Stark shift of dimethyl sulfone at 60 kV/cm

Treat dimethyl sulfone (SMILES CS(C)(=O)=O) as a rigid rotor with principal axes a, b and c, ignoring nuclear spin. Its calculated dipole (B3LYP/def2-SVPD) is 4.78 D along the b axis. With no angular momentum about the field, a state is a function of the field's direction n = (x, y, z) in the frame (a, b, c). In GHz, with its rounded rotational constants, a coupling of 0.5034 per D·kV/cm and L = −i n×∇ on the unit sphere,

H = 4.479 L_x² + 4.104 L_y² + 4.049 L_z² − 144y.

Bound its lowest eigenvalue E, and how well 60 kV/cm orients the dipole. All claims are about this model, not about experiment.

Bounds, including derived ones and any figure marked "at least", are rounded outwards (lower ones down, upper ones up). Gaps and percentages come from the printed bounds.

The field term alone gives E ≥ −144. To use the kinetic energy, take Barta's bound E ≥ min Hψ/ψ with ψ = exp(k·n). The linear part of this local energy is (8.528k_y − 144)y, when k_x = k_z = 0, and the rest is −4.479(n×k)_x² − 4.104(n×k)_y² − 4.049(n×k)_z². Cancelling the linear part, with k ≈ (0, 16.9, 0), proves E ≥ −1278, worse than before. The better choice k = (0, 3.8, 0) has

Hψ/ψ ≈ −111.594y − 58.468x² − 64.677z².

Add 64.68(x² + y² + z² − 1), which is zero, and complete the squares:

6.212x² + 64.68(y − 0.8627)² + 0.00324z² − 112.814.

Done in exact fractions, this gives E ≥ −112.82.

From above, k = (0, 4.1, 0) has |⟨n⟩| = coth 2|k| − 1/(2|k|) = 0.87804893, with |k| = 4.1000000, and energy (0.87804893/4.1000000)(4.264·4.1² − 144·4.1). Hence E ≤ −111.088.

For a convergent ladder, keep the spherical harmonics up to J, and within the rest replace the field term by its minimum, −144. That lowers H and leaves only shell J + 1 coupled; higher shells lie above 4.049(J + 2)(J + 3) − 144. At J = 0 the coupled levels solve E = −144²/[3(−135.5 − E)], the rest of shell 1 lies at −135.8 and −135.4, and the bound is the least of all these.

J | lower | Ritz (upper) | gap/|E| | time
0 | −175 | 0 | 157% | 5 ms
1 | −162 | −78 | 76% | 4 ms
2 | −141 | −102 | 35% | 5 ms
3 | −119.0 | −109.2 | 8.8% | 7 ms
4 | −111.69 | −110.85 | 0.76% | 8 ms
5 | −111.160 | −111.105 | 0.049% | 10 ms
6 | −111.1326 | −111.1299 | 0.0024% | 10 ms
7 | −111.13151 | −111.13141 | 9.0×10⁻⁵% | 20 ms
8 | −111.13148 | −111.13147 | 9.0×10⁻⁶% | 20 ms

So the exponentials miss E by 1.5% from below and 0.039% from above, and the ladder passes them at J = 4 and J = 5. Second-order perturbation theory, −(144²/8.528)/3 = −811, is too low by at least 690. Harmonic libration about the field, with quanta 34.15 and 35.92, gives half their sum less 144, or −109, too high by at least 2.1.

E is concave in the field, and its slope against the relative field is −144⟨cos⟩, for the angle between dipole and field. At 59.4 and 60.6 kV/cm it is at least −109.86729 and −112.39656, against at most −111.13147 midway. So (−109.86729 + 111.13147)/0.01 ≤ 144⟨cos⟩ ≤ (−111.13147 + 112.39656)/0.01, and for dimethyl sulfone ⟨cos⟩ lies in [0.87790, 0.87854]. The next eigenvalue of this H, 8.153 above E without a field, lies in [−77.00064, −77.00059] by the last row's matrices, which is 34.1308 to 34.1309 above it.

Gaps and ratios use the printed bounds unless stated. Intermediate decimals and uncertified values are each rounded from full precision. The comparisons with E use the table's best bounds, which are tighter than the worked exponentials'.